Counting the levels of ClNa²⁷⁺ under −128/9 at R = 3

An electron in ℝ³ has H = −½Δ − 17/r_A − 11/r_B in atomic units, with A and B fixed 3 apart. How many states, not counting spin, lie below E = −128/9?

Intervals for energies are rounded outwards (lower ends down, upper ends up). The percentage comes from the printed numbers.

The united atom, of charge 28, has n < 21/4 there, or 1 + 4 + 9 + 16 + 25 = 55 states. Separate atoms, each shifted by the other charge over R, have 1 + 4 + 9 = 14 on A under −95/9 and 1 + 4 = 5 on B under −77/9. The classical phase space holds 23.9. None of this is a proof.

With ξ = (r_A+r_B)/3, η = (r_B−r_A)/3 and axial angular momentum ±m, 2r_Ar_B(H + 128/9) splits into
X = −∂(ξ²−1)∂ + m²/(ξ²−1) + 64(ξ²−1) − 84ξ and Y = −∂(1−η²)∂ + m²/(1−η²) + 64(1−η²) − 18η.
Its positive prefactor keeps the number of negative directions, so each pair of eigenvalues with αᵢ + βⱼ < 0 is one level under −128/9, whose united-atom name has l = j+m and n = i+l+1. On Laguerre and Legendre series X and Y are diagonal plus squares. Dropping all squares gives αᵢ ≥ 16(2i+m+1) − m²/4 − 106.3125 and βⱼ ≥ l(l+1) − 18. Keeping the squares among the first N and L coefficients raises these floors, and setting the other coefficients to zero gives ceilings. That brackets the number of levels at each m:
N | L | m=0 | m=1 | m=2 | m≥3 | states | time
0 | 0 | 0–30 | 0–20 | 0–14 | 0–12 | 0–122 | 2 ms
2 | 3 | 5–27 | 3–16 | 1–8 | 0–4 | 13–83 | 8 ms
3 | 5 | 9–20 | 4–10 | 1–5 | 0–1 | 19–52 | 9 ms
4 | 7 | 9–16 | 4–7 | 1–2 | 0 | 19–34 | 9 ms
5 | 9 | 10–12 | 4–5 | 1 | 0 | 20–24 | 10 ms
6 | 12 | 10 | 4 | 1 | 0 | 20 | 10 ms

Here are the eigenvalues, each certified to a unit in its last place, and the last β with which each α has a negative sum. All of them grow with m, so the first empty m ends the list.
m = 0: α = −73.0, −47.5, −17.2, 16.9, …; β = −1.9, 28.3, 31.7, 53.1, 55.8, 68.8, 77.6, …. −73.0 pairs up to 68.8 (1sσ to 6hσ); −47.5 pairs up to 31.7 (2sσ to 4dσ); −17.2 pairs up to −1.9 (3sσ).
m = 1: α = −61.5, −33.4, −1.1, …; β = 14.3, 42.1, 45.2, 62.6, …. −61.5 pairs up to 45.2 (2pπ to 4fπ); −33.4 pairs up to 14.3 (3pπ).
m = 2: α = −49.7, −19.3, …; β = 30.4, 55.6, …. −49.7 pairs up to 30.4 (3dδ).
m = 3: α = −37.7, …; β = 46.6, …. No sum is negative.
That makes exactly 10 + 2×(4 + 1) = 20 states.

Compared with the united atom, 6hσ has sunk below −128/9 while 21 levels have risen above −128/9. The last level in is 6hσ, in [−15.24, −15.23], and the first out is 5gπ, in [−14.00, −13.99]. Phase space was 20% too high.

At R = 1.5, X's last terms become 16(ξ²−1) − 42ξ, and Y's 16(1−η²) − 9η.
m = 0: α = −40.13, −29.82, −14.82, 3.61, …; β = −0.88, 12.93, 14.57, 21.52, 28.71, 38.51, 50.37, …. −40.13 pairs up to 38.51 (1sσ to 6hσ); −29.82 pairs up to 28.71 (2sσ to 6gσ); −14.82 pairs up to 14.57 (3sσ to 5dσ).
m = 1: α = −36.8, −23.4, −6.5, …; β = 7.3, 17.7, 21.3, 29.1, 38.7, …. −36.8 pairs up to 29.1 (2pπ to 5gπ); −23.4 pairs up to 21.3 (3pπ to 5fπ).
m = 2: α = −32.7, −17.1, 1.6, …; β = 15.5, 23.6, 29.9, 39.4, …. −32.7 pairs up to 29.9 (3dδ to 5gδ); −17.1 pairs up to 15.5 (4dδ).
m = 3: α = −28.3, −10.6, …; β = 23.9, 31.7, …. −28.3 pairs up to 23.9 (4fφ).
m = 4: α = −23.5, …; β = 33.2, …. No sum is negative.
That makes exactly 14 + 2×(7 + 4 + 1) = 38 states. From R = 3, the list gains 4fφ, 4fδ, 4dδ, 4dπ, 4pσ, 5gδ, 5gπ, 5fπ, 5fσ, 5dσ and 6gσ.

At R = 6, X's last terms become 256(ξ²−1) − 168ξ, and Y's 256(1−η²) − 36η.
m = 0: α = −140.6, −83.1, −21.3, 44.6, …; β = −3.9, 58.3, 65.8, 116.1, 123.0, 168.7, …. −140.6 pairs up to 123.0 (1sσ to 5gσ); −83.1 pairs up to 65.8 (2sσ to 4dσ); −21.3 pairs up to −3.9 (3sσ).
m = 1: α = −113.0, −53.2, 10.7, …; β = 28.3, 88.3, 95.5, 143.7, …. −113.0 pairs up to 95.5 (2pπ to 4fπ); −53.2 pairs up to 28.3 (3pπ).
m = 2: α = −85.2, −23.3, …; β = 60.4, 118.2, …. −85.2 pairs up to 60.4 (3dδ).
m = 3: α = −57.3, …; β = 92.5, …. No sum is negative.
That makes exactly 9 + 2×(4 + 1) = 19 states. From R = 3, the list loses 6hσ.